Is there a complete gap above band 4 of a tetragonal lattice with space group P4₁?

An atom in the infinite continuum has H = −∇² + V with

V = 2 (sin x sin z − sin y cos z) − 1.5 [sin(x + y) sin z + sin(x − y) cos z].

The coordinates are the phases bᵢ·r of the cell's reciprocal basis, so ∇² = ∂x² + ∂y² + 0.75∂z², with energies in units of ħ²b₁²/2m. Reciprocal vectors G = (h, j, l) have integer entries, and |G|² = h² + j² + 0.75l². Bound Δ = min E₅(k) − max E₄(k), over the whole Brillouin zone of the primitive cell.

Bounds are rounded outwards (lower ones down, upper ones up), and squared distances are rounded up. Percentages and bounds on Δ come from the printed numbers, unless marked “before rounding” or “by slope”.

Term by term V ≥ −(2×2 + 1.5×2) = −7, and subdividing the cell proves V ≥ v = −4.03. Treated as separate oscillators (uncertified), the wells give Δ ≈ 1.8.

well at (in units of π) | per primitive cell | V | curvatures κ | quanta √(2κ) | lowest level
(1.52, 0.84, 0.31) | 4 | −4.03 | 1.62, 2.71, 4.55 | 1.80, 2.33, 3.02 | −0.46

Symmetry and time reversal leave 1/8 of the zone, a polyhedron with corners Γ = (0, 0, 0), Z = (0, 0, 1/2), M = (1/2, 1/2, 0), M′ = (1/2, −1/2, 0), A = (1/2, 1/2, 1/2) and A′ = (1/2, −1/2, 1/2), where |k|² ≤ 11/16. Plane waves up to a cutoff give upper bounds. On the rest H(k) ≥ d(G) = (|G| − |k|max)² − 4.03. If every d exceeds 0.4, subtracting Σ V|G⟩⟨G|V/(d − 0.4) over them (Schur) gives a lower matrix, whose levels below 0.4 are lower bounds at every k. Where a coarse search puts the edges, the two matrices give:

G² up to | waves | least d | E₄ at Γ | E₅ at M
3 | 29 | (√4 − 0.829)² − 4.03 ≈ −2.7 | ≤ −0.149, no lower bound | ≤ 0.654, no lower bound
5.75 | 81 | (√6.75 − 0.829)² − 4.03 ≈ −0.9 | ≤ −0.393, no lower bound | ≤ 0.168, no lower bound
9.75 | 147 | (√10 − 0.829)² − 4.03 ≈ 1.4 | [−0.517, −0.462] | [−0.094, 0.102]
14.75 | 277 | (√15.75 − 0.829)² − 4.03 ≈ 5.8 | [−0.4722, −0.4700] | [0.0620, 0.0669]
20 | 455 | (√20.75 − 0.829)² − 4.03 ≈ 9.9 | [−0.470850, −0.470787] | [0.06442, 0.06474]

With 455 waves, the symmetry points and corners show that Δ ≤ 0.065 + 0.471 = 0.536:

k | levels for V = 0 | lower bands, roughly | E₄ | E₅
Γ | 0, 3/4 (×2), 1 (×4) | −1.30, −0.95, −0.95 | [−0.471, −0.470] | [0.168, 0.169]
Z | 3/16 (×2), 19/16 (×8) | −1.21, −1.21, −0.65 | [−0.646, −0.645] | [0.296, 0.297]
X = (1/2, 0, 0) | 1/4 (×2), 1 (×4) | −1.25, −1.03, −0.92 | [−0.527, −0.526] | [0.105, 0.106]
R = (1/2, 0, 1/2) | 7/16 (×4), 23/16 (×8) | −1.18, −1.18, −0.71 | [−0.711, −0.710] | [0.255, 0.257]
M | 1/2 (×4), 5/4 (×8) | −1.20, −0.99, −0.99 | [−0.606, −0.605] | [0.064, 0.065]
A | 11/16 (×8) | −1.15, −1.15, −0.76 | [−0.759, −0.758] | [0.169, 0.171]

In between, use that H(k) − |k|² is affine in k. Cut the domain into eight cells and freeze the four lowest states of each centre. Their top Ritz value is at least E₄ and convex in k, so the corners prove E₄ ≤ −0.119, as the two worst cells each keep the better bound that the same test gave on a larger cell, from which they were cut:

corners (worst 6 cells) | top Ritz value there | bound kept from a larger cell
Γ, (1/2, 0, 1/4), A, (1/2, 0, 1/2) | −0.098, −0.538, −0.479, −0.617 | −0.119 on Γ, (1/2, 0, 1/4), A, A′
Γ, (1/2, 0, 1/4), (1/2, 0, 1/2), A′ | −0.101, −0.533, −0.605, −0.490 | −0.119 on Γ, (1/2, 0, 1/4), A, A′
Γ, M, M′, (1/2, 0, 1/4) | −0.237, −0.128, −0.166, −0.506 | –
Γ, Z, A, A′ | −0.180, −0.506, −0.261, −0.286 | –
Γ, M, (1/4, 1/4, 1/4), (1/2, 0, 1/4) | −0.211, −0.384, −0.547, −0.455 | –
Γ, (1/2, 0, 1/4), M′, (1/4, −1/4, 1/4) | −0.220, −0.433, −0.396, −0.547 | –

For E₅, cut the domain afresh, and in each cell add to the lower matrix a large multiple of the projector on the centre's four lowest states. That has rank four, so the least eigenvalue μ is still at most E₅. For any point c, μ − |k − c|² is concave in k, so its least value at the corners bounds the whole cell. With rounded entries this gives E₅ ≥ −0.223:

corners (worst 6 cells) | μ there | c | squared distance to c | least difference
Γ, (1/2, 0, 1/4), (1/2, 0, 1/2), A′ | −0.076, 0.144, 0.195, −0.007 | (0.22, −0.22, 0.22) | 0.134, 0.128, 0.186, 0.216 | −0.223
Γ, (1/2, 0, 1/4), A, (1/2, 0, 1/2) | −0.073, 0.138, −0.002, 0.190 | (0.22, 0.22, 0.22) | 0.134, 0.128, 0.216, 0.186 | −0.218
Γ, (1/2, 0, 1/4), M′, A′ | −0.056, 0.105, −0.030, 0.007 | (0.24, −0.24, 0.2) | 0.146, 0.128, 0.166, 0.203 | −0.202
Γ, M, A, (1/2, 0, 1/4) | −0.053, −0.027, 0.009, 0.085 | (0.24, 0.24, 0.2) | 0.146, 0.166, 0.203, 0.128 | −0.199
Γ, Z, (1/2, 0, 1/2), A′ | −0.022, 0.182, 0.181, −0.007 | (0.24, −0.24, 0.24) | 0.159, 0.166, 0.176, 0.186 | −0.193
Γ, Z, A, (1/2, 0, 1/2) | −0.021, 0.178, −0.001, 0.178 | (0.24, 0.24, 0.24) | 0.159, 0.166, 0.186, 0.176 | −0.187

Conversely, E₄ ≥ −0.470850 at Γ and E₅ ≤ 0.06474 at M, so Δ ≤ 0.535590. The slack is the distance to that, as a share of its size. Now bisect the worst cell repeatedly, each half keeping its parent's bound if that is better. Here the corner values and distances aren't rounded. For comparison, the last column uses only that √(E + 4.03) has slope at most 1 in k, with at least as many cells.

cells | max E₄ ≤ | min E₅ ≥ | Δ ≥ | slack | time | Δ ≥, by slope
3 + 3 | 0.148 | −0.466 | −0.614 | 215% | 2.4 s | −4.520
8 + 8 | −0.119 | −0.215 | −0.096 | 118% | 8.7 s | −3.043
40 + 40 | −0.395 | 0.005 | 0.400 | 25% | 41 s | −1.515
200 + 200 | −0.4698 | 0.0594 | 0.5292 | 1.2% | 210 s | −0.574
200 + 800 | −0.4698 | 0.0643 | 0.5341 | 0.28% | 650 s | −0.100

So 0.5341 ≤ Δ ≤ 0.535590, and the gap is complete. Before rounding, the cutoff's uncertainty in the two levels behind the upper bound makes up 28% of this interval. Discarding the cells whose bounds rule them out puts the maximum within 0.28 of Γ and the minimum within 0.33 of M′, up to symmetry, so the gap is indirect. The oscillator estimate is about 3.4 times the gap.

The same proof at other depths gives:

V scaled by | max E₄ | min E₅ | Δ
0.25 | [0.943, 0.954] | [0.723, 0.739] | [−0.231, −0.204]
0.5 | [0.587, 0.590] | [0.656, 0.671] | [0.066, 0.084]
0.75 | [0.104, 0.106] | [0.441, 0.460] | [0.335, 0.356]
1 | [−0.470850, −0.4698] | [0.0643, 0.06474] | [0.5341, 0.535590]

The gap opens between 0.25 and 0.5 times this depth.